Two-dimensional H₂⁺ at a bond length of 2, odd in x and z: finding a lower bound with a short, complete proof

An electron moves in the xz plane around two fixed nuclei on the z axis: A, of charge 1, at z = −1, and B, of charge 1, at z = 1. Its distances are a from A and b from B. E is the lowest level that is odd in x and z. In atomic units, without the constant Coulomb energy between A and B,
  H = −∇²/2 + V, with V = −1/a − 1/b.
A large variational calculation gives E ≈ −0.345427 (computed), and the continuum for this symmetry starts at 0. The task is to prove a lower bound without a basis set.

Use the elliptic coordinates λ = (a + b)/2 and μ = (a − b)/2, and let p = λ² − μ², so that λ ≥ 1, −1 ≤ μ ≤ 1 and V = −2λ/p. The lowest state is unique and has no nodes beyond those that its symmetry forces, so it is χ times a function of λ and μ that is even in μ, where χ = xz. As ∇²χ = 0, ∇²(χf) = χΔf, where Δf = ∇²f + 2∇χ·∇f/χ. Then
  |∇λ|² = (λ² − 1)/p, |∇μ|² = (1 − μ²)/p, ∇λ·∇μ = 0, Δλ = 5λ/p − 2/(λp), Δμ = 2/(μp) − 5μ/p.

The local energy of φ = χ exp(−S) is
  W = Hφ/φ = V + ΔS/2 − |∇S|²/2.
For any state ψ of this form, integration by parts gives ⟨ψ|H − W|ψ⟩ = ∫|∇ψ − ψ∇φ/φ|²/2 ≥ 0, so E ≥ inf W (Barta's inequality). Here S must be finite inside the region. It may have cusps, but no kink across a line, which would add a delta function to W. To be checked by hand, the proof must be short, so allow at most 20 terms in the numerator of W minus a constant, as one fraction in λ and μ. Limits are for ε → 0⁺. Proved bounds are rounded outwards.

A beam search adds simple terms to S one at a time, within that limit, with constants sized from the variational calculation. At each step it keeps up to three forms of S, judged by their gap to the computed E and the length of the numerator, and in all it tries about 130. The steps below retrace the winning form, and show in hindsight that all but the last fall short of the final bound. Each new term is compared with others that are picked afterwards, from those that do clearly worse, or from the best few of those that are too long for the search.

Start with S = αλ, for which
  W = −α/(λp) − α²(λ² − 1)/(2p) + (5α − 4)λ/(2p).
A search over simple configurations finds a few that bound inf W from above.
  At λ = 1, μ = 1 − ε (at B), εW tends to C₁ = 3α/4 − 1, which must not be negative.
  At λ = 1/ε + 1, μ = 1 (far away, on the axis, on the side of B), W tends to W₁ = −α²/2.
So inf W ≤ W₁ + 2C₁ = −α²/2 + 3α/2 − 2 = −7/8 − (2α − 3)²/8. Whatever the coefficients, that is at most −0.87.

Some candidates for a term βf, with all the coefficients optimized (computed):
  f | terms in the numerator | best β | inf W
  ln(λ² + μ²) | 15 | no gain (meaning under about 1% of what is left to gain)
  ln(10 + λ²) | 11 | 0.74 | −0.76
  μ²/(1 + μ²) | 21 | −0.20 | −0.76
  ln(λ) | 6 | 0.54 | −0.38
  λ² | 7 | no gain
  μ⁴/λ² | 13 | −0.067 | −0.64
The winning form has f = ln(λ), for which Δf = (4 − 1/λ²)/p, so that S = αλ + β ln(λ) and
  W = −β(λ² − 1)/(2λ²p) − β/(λ²p) − α/(λp) + 5β/(2p) + (5α − 4)λ/(2p) − (β/λ + α)²(λ² − 1)/(2p).
A search over simple configurations finds a few that bound inf W from above.
  At λ = 1 + ε, μ = 1 (at B), εW tends to C₁ = 3α/4 + 3β/4 − 1, which must not be negative.
  At λ = 3, μ = 1 (on the axis, 2.0 from B), W is W₁ = −α²/2 − αβ/3 − β²/18 + 43α/48 + 35β/144 − 3/4.
So inf W ≤ W₁ + C₁/9 = −α²/2 − αβ/3 − β²/18 + 47α/48 + 47β/144 − 31/36 = −1759/4608 − (48α + 16β − 47)²/4608. Whatever the coefficients, that is at most −0.381.

Some candidates for a term γf, with all the coefficients optimized (computed):
  f | terms in the numerator | best γ | inf W
  μ² | 7 | −0.059 | −0.352
  1/(3 + μ) + 1/(3 − μ) | 26 | −0.70 | −0.353
  ln(1 + μ²) | 16 | −0.080 | −0.361
  λ² | 8 | no gain
  μ²/(1 + μ²) | 26 | −0.098 | −0.369
The winning form has f = μ², for which Δf = 6(1 − 2μ²)/p, so that S = αλ + β ln(λ) + γμ² and
  W = −β(λ² − 1)/(2λ²p) − β/(λ²p) − α/(λp) + γ(1 − μ²)/p + (5β + 4γ)/(2p) + (5α − 4)λ/(2p) − 5γμ²/p − 2γ²μ²(1 − μ²)/p − (β/λ + α)²(λ² − 1)/(2p).
A search over simple configurations finds a few that bound inf W from above.
  At λ = 1, μ = 1 − ε (at B), εW tends to C₁ = 3α/4 + 3β/4 − 3γ/2 − 1, which must not be negative.
  At λ = 3, μ = 0.5 (2.5 from B), W is W₁ = −16α²/35 − 32αβ/105 − 16β²/315 − 3γ²/70 + 86α/105 + 2β/9 + 6γ/35 − 24/35.
  At λ = 4, μ = 2/3 (3.3 from B), W is W₂ = −27α²/56 − 27αβ/112 − 27β²/896 − 2γ²/63 + 351α/560 + 81β/640 + 3γ/140 − 18/35.
So inf W ≤ 3W₁/4 + W₂/4 + C₁/12 = −519α²/1120 − 647αβ/2240 − 2453β²/53760 − 101γ²/2520 + 1867α/2240 + 2003β/7680 + γ/112 − 61/84, which is concave. Whatever the coefficients, that is at most −0.3504.

Some candidates for a term δf, with all the coefficients optimized (computed):
  f | terms in the numerator | best δ | inf W
  1/λ | 9 | −0.26 | −0.3458
  ln(20 + λ²) | 15 | 1.1 | −0.3502
  ln(2 + λ) | 13 | −0.62 | −0.3477
  λμ² | 12 | no gain
  ln(λ² + μ²) | 19 | no gain
  1/(3 + μ) + 1/(3 − μ) | 27 | no gain
  1/λ² | 10 | −0.099 | −0.3465
  μ²/(1 + μ²) | 27 | no gain
Another candidate within the limit, λ/(3 + λ), does better at this step. But the winning form has f = 1/λ, for which Δf = −3/(λp), so that S = αλ + β ln(λ) + γμ² + δ/λ.
The optimum has α ≈ 0.824, β ≈ 0.155, γ ≈ −0.0576 and δ ≈ −0.261. To leave room to round the coefficients, aim for E ≥ −0.34585. No short proof of that is found, so settle for E ≥ −0.346.

Round the coefficients to fractions one at a time, optimizing the rest again. Repeat with larger denominators, and keep the shortest proof found. With S = 0.824λ + 0.156 ln(λ) − 0.058μ² − 0.26/λ,
  p(V + 0.346) = 0.346λ² − 2λ − 0.346μ²
  pΔS/2 = −0.078/λ² − 0.434/λ + 0.312 + 2.06λ + 0.348μ² − 0.174
  p|∇S|²/2 = 0.5(0.26/λ² + 0.156/λ + 0.824)²(λ² − 1) + 0.006728μ²(1 − μ²)
The variables separate, as p(W + 0.346) = F + G with
  F = 0.0338/λ⁴ + 0.04056/λ³ + 0.114608/λ² − 0.346016/λ + 0.42508 − 0.068544λ + 0.006512λ²
  G = −0.174 − 0.004728μ² + 0.006728μ⁴
Numerically, F is lowest near λ = 1.60, at 0.17565, and G near μ = 0.59, at −0.17483. As p > 0, it is enough to prove F ≥ 0.175 and G ≥ −0.175.
Clearing the denominators of F,
  N = 125000λ⁴(F − 0.175) = 4225 + 5070λ + 14326λ² − 43252λ³ + 31260λ⁴ − 8568λ⁵ + 814λ⁶
Put λ = 1 + v, with v ≥ 0. Then
  N = 3875 − 8950v − 1340v² + 12388v³ + 630v⁴ − 3684v⁵ + 814v⁶
Rounding each coefficient down gives N ≥ 10Q, where
  Q = 380 − 900v − 140v² + 1200v³ + 63v⁴ − 370v⁵ + 81v⁶
    Its terms come closest to cancelling near v = 3, so try simple squares, including some that are small there, and choose among them by linear programming:
    = 9v²(5 − 10v + 3v²)² + (16 + 27v)(9 − 18v + 5v²)²/4 + 6(3 − 5v)² + 2 + 117v/4 + 16v² + 51v³/2 + 8v⁴ + 5v⁵/4
Clearing the denominators of G,
  M = 125000(0.175 + G) = 125 − 591μ² + 841μ⁴
Using the symmetry, take 0 ≤ μ ≤ 1. Then rounding each coefficient down gives M ≥ 120R, where
  R = 1 − 5μ² + 7μ⁴
    Its terms come closest to cancelling near μ² = 0.38, so try simple squares, including some that are small there, and choose among them by linear programming:
    = (2 − 5μ²)²/4 + 3μ⁴/4
In the final forms, every term is a product of squares and of factors that are nonnegative in the allowed ranges, so W ≥ −0.346 everywhere, and E ≥ −0.346.